Certifying the spin gap of a sawtooth ring of 6 triangles in the Hubbard model

The 12 sites have one orbital each, and the 18 bonds are 1–2–3–4–5–6, 1–6, 1–7, 1–8, 2–7, 2–9, 3–9, 3–10, 4–10, 4–11, 5–11, 5–12, 6–8 and 6–12. The Hamiltonian is H = −t Σ hᵢⱼ + U Σ nᵢ↑nᵢ↓, where hᵢⱼ = Σσ (c†ᵢσ cⱼσ + h.c.) hops along a bond. Here t = 1 and U = 8, so energies are in units of t.

For 13 electrons in this finite lattice model, E(S) is the lowest energy with total spin S. Which spin lies lowest, and by how much?

Bounds are rounded outwards (lower ones down, upper ones up). Gaps and ratios come from the rounded numbers.

The one-electron levels are −3.236, −2.303 (twice), −0.618 (twice), 0, 1.236, 1.303 (twice), 1.618 (twice) and 2, so 13 free electrons leave an open shell, with one in the orbital at 1.236. Site by site, the frontier orbital is (0.21, 0.21, 0.21, 0.21, 0.21, 0.21, −0.35, −0.35, −0.35, −0.35, −0.35, −0.35) at 1.236. The table has the first four of the six possible spins.

S | multiplets | free electrons | E(S) ≤ (Lanczos vector)
1/2 | 339,768 | −16.92 | 1.497
3/2 | 283,140 | −15.62 | 1.666
5/2 | 94,380 | −13.70 | 2.054
7/2 | 13,728 | −11.46 | 2.454

The trial states suggest Δ = E(3/2) − E(1/2) ≈ 0.169, but a positive lower bound on Δ needs a lower bound on E(3/2) above 1.497. We minimize ⟨H⟩ over moments for which ⟨A†B⟩ is a positive semidefinite matrix, and verify the dual solution in interval arithmetic. The sector enters as ⟨A†Z⟩ = 0 for Z = Σnᵢ − 13 and the total Sᶻ − S and S⁺, which annihilate a multiplet's top state. Moments are averaged over the 12 permutations of the sites that preserve H. Rung 0 draws A and B from 1, cᵢσ, nᵢ, nᵢ↑nᵢ↓, cᵢ↑cᵢ↓ and the spins Sᵢ, and each later rung adds a family, all together with adjoints, spin-rotated images and i ↔ j.

rung | added | moments | seconds | E(1/2) ≥ | E(3/2) ≥ | Δ ≥ | Δ ≤
0 | – | 105 and 105 | 0.2 | −8.780 | −7.590 | −9.087 | 10.446
1 | nᵢ↓cᵢ↑ on the 12 sites | 147 and 147 | 0.2 | −1.460 | −1.173 | −2.670 | 3.126
2 | Sᶻᵢcⱼ↑ + S⁻ᵢcⱼ↓ on the 18 bonds | 388 and 388 | 0.7 | 0.245 | 0.430 | −1.067 | 1.421
3 | Sᶻᵢcₖ↑ + S⁻ᵢcₖ↓ on the 24 pairs i, k two bonds apart | 1016 and 1016 | 5.6 | 0.356 | 0.552 | −0.945 | 1.310
4 | S⁺ᵢcⱼ↓ on the 18 bonds | 1617 and 1617 | 25 | 0.366 | 0.635 | −0.862 | 1.300
5 | nᵢcⱼ↑ on the 18 bonds | 2338 and 2338 | 71 | 0.512 | 0.796 | −0.701 | 1.154
6 | Sᶻᵢ(nⱼ↓ − ½)cⱼ↑ + S⁻ᵢ(nⱼ↑ − ½)cⱼ↓ on the 18 bonds | 3255 and 3255 | 157 | 0.706 | 0.988 | −0.509 | 0.960
7 | c†c and cc on all 66 pairs (the D, Q and G conditions) | 4351 and 4351 | 240 | 0.792 | 1.055 | −0.442 | 0.874

No rung proves Δ > 0: the last leaves 0.611 between the bounds on E(3/2), which is 3.6 times the expected gap. The differences of each rung's two lower bounds, 0.287, 0.185, 0.196, 0.269, 0.284, 0.282 and 0.263 from rung 1 on, are only estimates. At rung 4, a rotation-invariant mixture with only ⟨S²⟩ ≥ 15/4 has 512 moments and gives E(3/2) ≥ 0.345, a loss of 0.290. Keeping Sᶻ = 3/2 but dropping the condition on S⁺ gives 0.635, with no loss at these digits.

Some uncertified moments at rung 7, beside the symmetry-averaged trial states', are:

moment | S = 1/2, optimum | S = 1/2, trial | S = 3/2, optimum | S = 3/2, trial
⟨Sᶻ₁⟩ | 0.010 | −0.012 | 0.030 | −0.031
⟨Sᶻ₇⟩ | 0.074 | 0.096 | 0.220 | 0.281
⟨h₁₂⟩ | 0.598 | 0.570 | 0.642 | 0.615
⟨h₁₇⟩ | 0.584 | 0.533 | 0.519 | 0.478
electrons per orbital at 0.000 | 1.310 | 1.292 | 1.134 | 1.052
electrons per orbital at 1.236 | 0.696 | 0.692 | 0.856 | 0.918
electrons per orbital at 1.303 | 0.629 | 0.728 | 0.722 | 0.775
electrons per orbital at 1.618 | 0.509 | 0.546 | 0.522 | 0.550
electrons per orbital at 2.000 | 0.431 | 0.433 | 0.402 | 0.408

For other values of U the first rungs give these lower bounds on Δ.

U | E(1/2) ≤ | E(3/2) ≤ | difference | rung 1 | rung 2 | rung 3 | rung 4 | rung 5
−8 | −54.868 | −49.578 | 5.290 | 3.162 | 3.458 | 3.594 | 4.244 | 4.397
−2 | −24.798 | −22.894 | 1.904 | 1.158 | 1.246 | 1.311 | 1.510 | 1.585
1 | −13.495 | −12.464 | 1.031 | 0.676 | 0.835 | 0.890 | 0.931 | 0.947
2 | −10.430 | −9.645 | 0.785 | −0.168 | 0.327 | 0.450 | 0.524 | 0.558
4 | −5.392 | −4.955 | 0.437 | −1.533 | −0.458 | −0.280 | −0.191 | −0.120
16 | 11.201 | 11.279 | 0.078 | −2.910 | −1.164 | −1.087 | −1.001 | −0.770